Lower bounds from smaller clusters, for a biexciton with hole masses 2 and 1 and electron mass 10 in a plane

Four point charges move in a continuous plane, with H = Σ pᵢ²/2mᵢ + Σᵢ<ⱼ qᵢqⱼ/rᵢⱼ and ħ = 1. Particles 1 to 4 have charges −1, −1, +1, +1 and masses 10, 10, 2, 1. E is the bottom of the spectrum, at zero total momentum, with identical particles symmetric in space. Labels such as 13 name groups of particles. Bound E by splitting H.

Bounds are rounded outwards (lower ones down, upper ones up). Gaps, and percentages of them, come from the printed numbers.

If H is split into pieces, E is at least the sum of their ground energies. An attraction −g/r with kinetic energy νk²/2, where the momentum k is conjugate to the separation, has the ground energy −2g²/ν. An isolated pair has ν = 1/mᵢ + 1/mⱼ:
attracting pairs | g | ν | energy alone
13, 23 | 1 | 0.6 | −10/3
14, 24 | 1 | 1.1 | −20/11

Drop the repulsions (12, 34) and divide each particle's kinetic energy equally among its attractions. Rounded down, the pairs get ν₁₃ = ν₂₃ = 0.3; ν₁₄ = ν₂₄ = 0.55, so E ≥ −2[2 × 1/0.3 + 2 × 1/0.55] ≥ −20.607. Better, particle 1 gives all to 13; 2 gives all to 23; 3 gives 0.5 to 13 and 0.5 to 23; 4 gives 0.5 to 14 and 0.5 to 24. Then ν₁₃ = ν₂₃ = 0.35; ν₁₄ = ν₂₄ = 0.5, and E ≥ −2[2 × 1/0.35 + 2 × 1/0.5] ≥ −19.429.

At zero total momentum p₁ can be eliminated, and any combination Σcₙpₙ with cⱼ − cᵢ = 1 (and c₁ = 0) is conjugate to the separation of i and j. A semidefinite program picks
k₁₃ = 0.416p₂ + p₃ + 0.249p₄, ν₁₃ = 0.438
k₁₄ = 0.194p₂ + 0.116p₃ + p₄, ν₁₄ = 0.642
k₂₃ = −0.416p₂ + 0.584p₃ − 0.168p₄, ν₂₃ = 0.438
k₂₄ = −0.194p₂ − 0.078p₃ + 0.806p₄, ν₂₄ = 0.642
To three decimals, Σνk² is 0.2p₂² + 0.6p₃² + 1.099p₄² + 0.2p₂·p₃ + 0.2p₂·p₄ + 0.2p₃·p₄, and twice the kinetic energy is 0.2p₂² + 0.6p₃² + 1.1p₄² + 0.2p₂·p₃ + 0.2p₂·p₄ + 0.2p₃·p₄. Unrounded, the latter minus the former is positive semidefinite. So E ≥ −2[2 × 1/0.438 + 2 × 1/0.642] ≥ −15.363.

A triple can also keep part of a repulsion. Each takes a positive part of the kinetic form, which fixes its three ν (rounded here, with their shares of the isolated values; the rest of each is spent in triples that lack that pair). Its energy is at least inf (hφ)/φ for its Hamiltonian h and any φ > 0 (Barta). Here log φ is a polynomial of 255 terms in compactified distances, and Bernstein expansions verify the infimum. With optimized shares:
134 (and likewise 234): potential −0.34/r₁₃ − 0.52/r₁₄ + 0.5/r₃₄, with ν₁₃ = 0.1696 (28%), ν₁₄ = 0.3630 (33%), ν₃₄ = 0.1843 (12%). Its pair 14 alone would have −1.490, and the triple is above −1.5136.
123: potential −0.66/r₁₃ − 0.66/r₂₃ + 0.74/r₁₂, with ν₁₃ = 0.3978 (66%), ν₂₃ = 0.3978 (66%), ν₁₂ = 0.0308 (15%). Its pair 13 alone would have −2.190, and the triple is above −2.5931.
124: potential −0.48/r₁₄ − 0.48/r₂₄ + 0.26/r₁₂, with ν₁₄ = 0.5772 (52%), ν₂₄ = 0.5772 (52%), ν₁₂ = 0.0139 (7.0%). Its pair 14 alone would have −0.7983, and the triple is above −1.4627.
So E ≥ −2 × 1.5136 − 2.5931 − 1.4627 ≥ −7.083.

From above, 200 correlated Gaussians give E ≤ −5.892, in ball arithmetic. Relative to that energy:
pieces | E ≥ | gap | seconds
pairs, equal shares | −20.607 | 250% | –
pairs, tuned shares | −19.429 | 230% | –
pairs, mixed momenta | −15.363 | 161% | 0.02
triples | −7.083 | 20% | 140
Thus −7.083 ≤ E ≤ −5.892, from the row for triples. Triples close 87% of the gap that pairs leave.

The rest is uncertified. The triples' own trial energies add up to −7.010, so up to about 6.1% of their gap comes from bounding them, and the rest from the splitting. With the repulsions dropped, the best triples would give about −14.4. In the Gaussian state the repulsion is 2.58 (12) and 2.25 (34), or 51% of the pairs' gap of 9.471. Each triple's mean in that state exceeds its bound. The last column is the loss, relative to |E|, of the best splitting without that triple and its copies.
triple | mean | excess, over all copies | loss without it
134 (×2) | −1.0925 | 0.8422 | 33%
123 | −2.4299 | 0.1632 | 41%
124 | −1.2777 | 0.1850 | 7.1%

The relaxations' optimal ⟨1/r⟩, beside the Gaussian state's:
pairs | coupling | pairs' optimum | triples' optimum | Gaussians
12 | +1 | dropped | 2.3 | 2.58
13, 23 | −1 | 9.13 | 5.2 | 5.14
14, 24 | −1 | 6.23 | 3.7 | 3.16
34 | +1 | dropped | 1.4 | 2.25